A separable force with a repulsive part

An s wave u(r), with u(0) = 0, has the energy ∫u′² − g(∫Au)² + h(∫Bu)², where A = e^(−r/2), B = e^(−4r), g = 60 and h = 200. Enclose its lowest energy E₀.

Bounds are rounded outwards (lower ones down, upper ones up), and the test's values are rounded towards 1. Gaps and percentages come from the rounded numbers as printed.

Dropping both positive terms, E₀ ≥ −g∫A² = −60(1) = −60. To keep the kinetic energy, let [·, ·] be the form of the inverse of κ² − d²/dr², so that [e^(−ar), e^(−br)] = 1/((a + b)(a + κ)(b + κ)). By Cauchy–Schwarz, E₀ ≥ −κ² exactly when g([A, A] − [A, B]²/(1/h + [B, B])) ≤ 1.

Without the repulsion, κ = 8 passes, as g[A, A] = 60(4/289) = 240/289 ≤ 1. So E₀ ≥ −64.

At κ = 7, [A, A] = 4/225, [A, B] = 4/1485 and [B, B] = 1/968. The test gives 60(4/225 − (4/1485)²/(73/12100)) ≤ 0.9946, so E₀ ≥ −49.

At κ = 13/2, [A, A] = 1/49, [A, B] = 4/1323 and [B, B] = 1/882. The test gives 60(1/49 − (4/1323)²/(541/88200)) ≥ 1.13, so E₀ < −169/4.

So −49.0 ≤ E₀ ≤ −42.2, a gap of 14% of the binding energy. Numerically (uncertified) E₀ ≈ −48.70. On the same scale the lower bounds −60.0, −64.0 and −49.0 miss it by 23%, 31% and 0.62%, and the upper by 13%.